Quantum bond vibrations in an acyclic C₁₃H₁₅⁺ skeleton

In a Su–Schrieffer–Heeger model without Coulomb terms, 12 π electrons in all, each of spin ½, move on 13 carbon atoms, bonded along 1–2–3–4–5–6–7–8–9–10, 3–13, 6–12, 8–11. The one-electron matrix h has −t on each of the 12 bonds, and each t is the coordinate of its own untruncated oscillator, with the potential (t − 1)²/κ and the quantum ω. In units of an unstrained bond's hopping, κ = 0.6 and ω = 0.1. Enclose the ground energy E, counted from the free oscillators' zero-point energy.

Bounds are rounded outwards (lower ones down, upper ones up), and both terms of a bond's energy are rounded so as to lower it. The tables' gaps come from the printed numbers.

At t = 1, det(x + h) = x(x¹² − 12x¹⁰ + 52x⁸ − 99x⁶ + 82x⁴ − 28x² + 3). The occupied Hückel levels are −2.122, −1.904, −1.542, −0.898, −0.702, −0.441, which give −15.218. A Lewis structure that doubles 1–2, 3–13, 4–5, 6–12, 8–11, 9–10, at t = 1.6, gives E ≤ −6·2.6 = −15.6.

At any geometry the electrons' energy is at least −tr|X| − μ, with X = h − μ, and tr|X| ≤ tr(A + XA⁻¹X)/2 for every matrix A > 0. That is quadratic in the t's, so H lies above a set of softened harmonic oscillators. For μ = 0 and a diagonal A, each atom adds −A/2. A bond gains −ct², with c the mean of 1/A on its two atoms, and its ground energy is −c/(1 − κc) + (ω/2)(√(1 − κc) − 1).
A = 2, as in McClelland's bound, gives E ≥ −13·1 − 12(0.7143 + 0.0082) = −21.67. Better, take A = 1.5 on the five atoms with one bond, 2 on the five atoms with two bonds and 2.5 on the three atoms with three bonds:
two bonds of type 1–2: c = 7/12, 1 − κc = 13/20, energy −0.8975 − 0.0097
three bonds of type 1–3: c = 8/15, 1 − κc = 17/25, energy −0.7844 − 0.0088
one bond of type 2–2: c = 1/2, 1 − κc = 7/10, energy −0.7143 − 0.0082
six bonds of type 2–3: c = 9/20, 1 − κc = 73/100, energy −0.6165 − 0.0073
So E ≥ −(5·1.5 + 5·2 + 3·2.5)/2 − 2·0.9072 − 3·0.7932 − 1·0.7225 − 6·0.6238 = −21.1593.

From above, relaxing the bonds to t = 1 + κp, with p the bond order, moves the levels to −2.84, −2.57, −2.12, −1.41, −1.14, −0.78, at an elastic cost of 3.280. From the unrounded levels, that determinant gives E ≤ −18.443, and mixing in states with one phonon and one electron–hole pair gives E ≤ −18.474 (30 ms). The unrounded levels' HOMO–LUMO gap goes from 0.441 to 0.784. The tables give upper minus lower bound relative to the upper bound's gain over Hückel, here 3.256. The choice A = |X|, with μ at the Fermi level, makes the inequality exact at one geometry. At the relaxed one its diagonal is 1.47, 1.88, 2.17, 1.78, 1.76, 2.21, 1.55, 2.20, 1.87, 1.48, 1.22, 1.21, 1.31. The first two rows are worked above, and each later bound is a separate certificate with a full matrix A.
A | E ≥ | gap
a number | −21.67 | 98%
by number of bonds | −21.1593 | 82%
|X| with every t ≈ 1.38 | −19.601 | 35%
|X| at the relaxed geometry | −18.626 | 4.7%
optimized (40 ms) | −18.620 | 4.5%

At the relaxed geometry the comparison potential touches the true one and is convex, so for classical nuclei that geometry is the global minimum (to 10⁻⁶ in energy). The optimized A leaves frequencies of 0.49, 0.52, 0.60, 0.66, 0.71, 0.72, 0.73, 0.78, 0.80, 0.84, 0.85, 0.86 times ω. Against the determinant it loses 0.177, 3.0% of that in the potential's minimum and 97.0% in zero-point energy, while the phonon admixture gains 0.031. Uncertified:
bonds | Hückel p | relaxed t | mean t in the lower bound
1–2 | 0.91 | 1.56 | 1.56
2–3 | 0.40 | 1.20 | 1.21
3–4 | 0.43 | 1.22 | 1.23
3–13 | 0.80 | 1.52 | 1.51
4–5 | 0.82 | 1.52 | 1.51
5–6 | 0.42 | 1.21 | 1.22
6–7 | 0.54 | 1.32 | 1.31
6–12 | 0.71 | 1.45 | 1.44
7–8 | 0.54 | 1.32 | 1.32
8–9 | 0.40 | 1.20 | 1.20
8–11 | 0.72 | 1.45 | 1.45
9–10 | 0.92 | 1.57 | 1.56

one change | range of relaxed t | E ≥, relaxed A | E ≥, optimized A | E ≤ | gap
ω = 0.03 | as above | −18.498 | −18.498 | −18.452 | 1.4%
ω = 0.3 | as above | −18.992 | −18.948 | −18.528 | 13%
ω = 0.5 | as above | −19.358 | −19.254 | −18.574 | 20%
ω = 1 | as above | −20.272 | −19.961 | −18.668 | 37%
κ = 0.1 | 1.04 to 1.09 | −15.785 | −15.785 | −15.754 | 5.8%
κ = 0.2 | 1.07 to 1.19 | −16.351 | −16.350 | −16.293 | 5.3%
κ = 0.3 | 1.11 to 1.28 | −16.918 | −16.916 | −16.834 | 5.1%
κ = 1.2 | 1.34 to 2.15 | unstable | −22.068 | −21.814 | 3.9%
κ = 1.5 | 1.39 to 2.45 | unstable | −23.818 | −23.508 | 3.7%